Building the Kantorovich potential of four electrons on 11 sites of a triangular lattice

A finite lattice model has four electrons, at most one per site. Along two unit vectors at 60°, the sites are A (2,0), B (0,1), C (1,1), D (2,1), E (3,1), F (1,2), G (3,2), H (4,2), J (0,3), K (1,3), L (2,3):

     A
  B C D E
     F   G H
    J K L

The Coulomb pair energy 60/r is rounded to w = 60, 35, 30, 23, 20, 17, 17, 13 at squared distances r² = 1, 3, 4, 7, 9, 12, 13, 21. The mean occupations are ρ = A 0.2, B 0.2, C 0.2, D 0.4, E 0.6, F 0.2, G 0.6, H 0.8, J 0.2, K 0.2, L 0.4. A plan is a mixture of configurations (lists of occupied sites) with these means, and V is the least mean repulsion of any plan. No quantum state with these occupations has less.

The pair energies are
   B  C  D  E  F  G  H  J  K  L
A 35 60 60 35 35 23 17 23 23 20
B    60 30 20 35 17 13 30 23 17
C       60 30 60 23 17 35 30 23
D          60 60 35 23 30 35 30
E             35 60 35 23 30 35
F                30 20 60 60 35
G                   60 23 35 60
H                      17 23 35
J                         60 30
K                            60

Given any potential u on the sites, call a configuration's repulsion minus its sum of u its net energy. If c is the lowest of the 330 net energies, averaging gives V ≥ c + Σ u_i ρ_i. Start from the Hartree potential Σ_{j≠i} w_ij ρ_j, rounded: u = A 116, B 88, C 128, D 142, E 137, F 143, G 152, H 102, J 107, K 135, L 134. The lowest is CEGK, with c = 208 − 128 − 137 − 152 − 135 = −344, so V ≥ −344 + 508.8 = 164.8.

If every lowest configuration has at most k electrons in a set S, but ρ(S) > k, raising u on S by δ gains δ(ρ(S) − k), until a fuller configuration ties. Each step scans many sets for an S with a large gain. It lists the configurations that are lowest, then one that ties with them soonest and its present net energy. A site written twice counts double, and is raised by 2δ.
1. S = DEGHL has ρ = 2.8 but gets 2 from CEGK. BDGL has 3 there, at 189 − 88 − 142 − 152 − 134 = −327, so δ = 17. Now u = (116, 88, 128, 159, 154, 143, 169, 119, 107, 135, 151), c = −378, V ≥ 178.4.
2. S = BEGHJ has ρ = 2.4 but gets 2 from BDGL, CEGK, DGJL. DGHJ has 3 there, at 188 − 159 − 169 − 119 − 107 = −366, so δ = 12. Now u = (116, 100, 128, 159, 166, 143, 181, 131, 119, 135, 151), c = −402, V ≥ 183.2.
3. S = AF has ρ = 0.4 but gets none from BDGL, CEGK, DGHJ, DGJL. EFHL has 1 there, at 195 − 166 − 143 − 131 − 151 = −396, so δ = 6. Now u = (122, 100, 128, 159, 166, 149, 181, 131, 119, 135, 151), c = −402, V ≥ 185.6.
4. S = ABDEH has ρ = 2.2 but gets at most 2 from BDGL, CEGK, DGHJ, DGJL, EFHL. AEHL has 3 there, at 177 − 122 − 166 − 131 − 151 = −393, so δ = 9. Now u = (131, 109, 128, 168, 175, 149, 181, 140, 119, 135, 151), c = −420, V ≥ 187.4.
5. S = CEGK has ρ = 1.6 but gets at most 1 from AEHL, BDGH, BDGL, BDHL, BEHL, DGHJ, EFHL. AEGJ has 2 there, at 187 − 131 − 175 − 181 − 119 = −419, so δ = 1. Now u = (131, 109, 129, 168, 176, 149, 182, 140, 119, 136, 151), c = −421, V ≥ 188.
6. S = K has ρ = 0.2 but gets none from AEGJ, AEHL, BDGH, BDGL, BEHL, CEHL, DGHJ, EFHL. AEHK has 1 there, at 163 − 131 − 176 − 140 − 136 = −420, so δ = 1. Now u = (131, 109, 129, 168, 176, 149, 182, 140, 119, 137, 151), c = −421, V ≥ 188.2.
7. S = EGGHKL has ρ = 3.2 but gets 3 from AEGJ, AEHK, AEHL, BDGH, BDGK, BDGL, BEHL, CEHL, DGHJ, EFHL. AEGK has 4 there, at 206 − 131 − 176 − 182 − 137 = −420, so δ = 1. Now u = (131, 109, 129, 168, 177, 149, 184, 141, 119, 138, 152), c = −424, V ≥ 188.4.

The lowest configurations can now be mixed into ρ, and such a plan attains the bound:
probability | configuration | repulsion | sum of u
0.2 | AEGK | 35 + 23 + 23 + 60 + 30 + 35 = 206 | 630
0.2 | BDGH | 30 + 17 + 13 + 35 + 23 + 60 = 178 | 602
0.2 | CEHL | 30 + 17 + 23 + 35 + 35 + 35 = 175 | 599
0.2 | DGHJ | 35 + 23 + 30 + 60 + 23 + 17 = 188 | 612
0.2 | EFHL | 35 + 35 + 35 + 20 + 35 + 35 = 195 | 619
Hence V = 0.2·206 + 0.2·178 + 0.2·175 + 0.2·188 + 0.2·195 = 188.4, which is 65.72 below the mean field, Σ_{i<j} w_ij ρ_i ρ_j = 254.12. Relative to that 65.72, the gap was 36% initially, 7.9% after step 2, 1.5% after step 4 and 0.30% after step 6.